Free energy of a sixteen-vertex model on the square lattice

Each edge of the infinite square lattice is empty (0) or carries a bond (1). A vertex has Boltzmann weight 3 with no bond, two bonds in line or four bonds; 2 with three bonds; and is otherwise forbidden. Bound κ = lim Z^(1/N), where Z sums these weights on a rectangle of N vertices, with the outgoing edges free. The free energy per vertex is −kT ln κ.

Bounds are rounded outwards (lower ones down, upper ones up), and the gaps between them come from the printed numbers.

Let λₙ and μₙ be the growth factors of Z per row on an open strip and on a cylinder, with rows of n vertices. Building Z column by column instead uses a matrix S that is symmetric, because the weights are mirror symmetric. Rayleigh's principle for S, with half of a strip as trial vector, gives κ^(n−m) ≥ λₙ/λₘ for even m < n, and tr Sⁿ gives κⁿ ≤ μₙ for even n (Calkin–Wilf).

Each growth factor is the top eigenvalue of a transfer matrix T, in which a row stands for the n edges that lead to the next. Rows equivalent under spatial symmetry form one class. Entry (i, j) sums the weights of all rows of class j that can follow one of class i. Rows that are forbidden, or that nothing can follow, are left out.

With no vertices a row is one free edge, so λ₀ = 2.
Strip of 1, on 0, 1: T = [6 2; 2 10], so λ₁ = 8 + 2√2 ≈ 10.828.
Strip of 2, on 00, 01, 11: T = [18 12 4; 6 34 10; 4 20 50] maps (2, 4, 9) to (120, 238, 538), so 238/4 ≤ λ₂ ≤ 120/2. Numerically, λ₂ ≈ 59.710.
Cylinder of 2, joined both ways round, on 00, 01, 11: T = [18 12 4; 6 22 6; 4 12 26] has the characteristic factor x³ − 66x² + 1276x − 7352, so μ₂ ≈ 36.672.
Strip of 3, on 000, 001, 010, 011, 101, 111: T = [54 36 18 24 12 8; 18 102 12 38 30 20; 18 24 90 60 8 12; 12 38 30 162 20 50; 12 60 8 40 150 50; 8 40 12 100 50 250] maps (7, 13, 11, 24, 25, 53) to (2344, 4306, 3704, 7946, 8312, 17608), so 7946/24 ≤ λ₃ ≤ 3704/11. Numerically, λ₃ ≈ 332.07.
Cylinder of 3, on 000, 001, 011, 111: T = [54 54 36 8; 18 78 44 12; 12 44 102 26; 8 36 78 126] maps (16, 17, 24, 43) to (2990, 3186, 4506, 8030), so 8030/43 ≤ μ₃ ≤ 4506/24. Numerically, μ₃ ≈ 187.25.
Strip of 4, on 0000, 0001, 0010, 0011, 0101, 0110, 0111, 1001, 1011, 1111: T = [162 108 108 72 72 36 48 36 48 16; 54 306 72 114 114 24 76 90 120 40; 54 72 306 114 114 90 96 24 52 24; 36 114 114 466 96 36 174 60 190 100; 36 114 114 96 466 60 174 60 190 60; 36 48 180 72 120 450 300 16 48 52; 24 76 96 174 174 150 802 40 160 250; 36 180 48 120 120 16 80 450 300 100; 24 120 52 190 190 24 160 150 850 250; 16 80 48 200 120 52 500 100 500 1250] maps (4, 7, 6, 12, 11, 10, 22, 13, 23, 48) to (7464, 13174, 10850, 22412, 20362, 18652, 40550, 23922, 42878, 88952), so 10850/6 ≤ λ₄ ≤ 13174/7. Numerically, λ₄ ≈ 1854.1.
Cylinder of 4, on 0000, 0001, 0011, 0101, 0111, 1111: T = [162 216 144 72 96 16; 54 270 156 78 124 24; 36 156 322 72 204 52; 36 156 144 250 204 36; 24 124 204 102 518 126; 16 96 208 72 504 626] maps (12, 13, 18, 17, 29, 55) to (12232, 13208, 18256, 17198, 29258, 55454), so 55454/55 ≤ μ₄ ≤ 12232/12. Numerically, μ₄ ≈ 1010.3.

Each eigenvalue lies between a Rayleigh quotient and the largest ratio (Tv)ᵢ/vᵢ of a positive vector (Collatz–Wielandt), and what follows uses those enclosures unrounded, or the exact values. The table skips some odd n, takes the best m, and gives the least gap so far in ln κ over the estimated entropy, Δ ≈ 0.813 per vertex.
n | m | κ ≥ | κ ≤ | gap/Δ | time
1 | 0 | 5.4142 | – | – | <0.01 s
2 | 0 | 5.4639 | 6.0558 | 13% | <0.01 s
3 | 2 | 5.5613 | – | 10% | <0.01 s
4 | 2 | 5.5724 | 5.6379 | 1.4% | <0.01 s
5 | 4 | 5.5938 | – | 0.97% | <0.01 s
6 | 4 | 5.5962 | 5.6068 | 0.23% | <0.01 s
8 | 6 | 5.6014 | 5.6034 | 0.044% | <0.01 s
10 | 8 | 5.60258 | 5.60298 | 0.0088% | 0.01 s
12 | 10 | 5.602834 | 5.602916 | 0.0018% | 0.04 s
14 | 12 | 5.602889 | 5.602907 | 0.00040% | 0.2 s
16 | 14 | 5.6029011 | 5.6029049 | 8.3×10⁻⁵% | 0.7 s

Altogether 1.72328451 ≤ ln κ ≤ 1.72328520. With all weights raised to the powers 1 ∓ 0.002, μ₁₆ gives κ ≤ 5.5927186 and κ ≤ 5.6131106. As ln κ is convex in that power, chords to κ ≥ 5.6029011 bound its slope, the mean log weight per vertex: 0.90950 ≤ ⟨ln w⟩ ≤ 0.91027. So the entropy has 0.81301 ≤ ln κ − ⟨ln w⟩ ≤ 0.81379.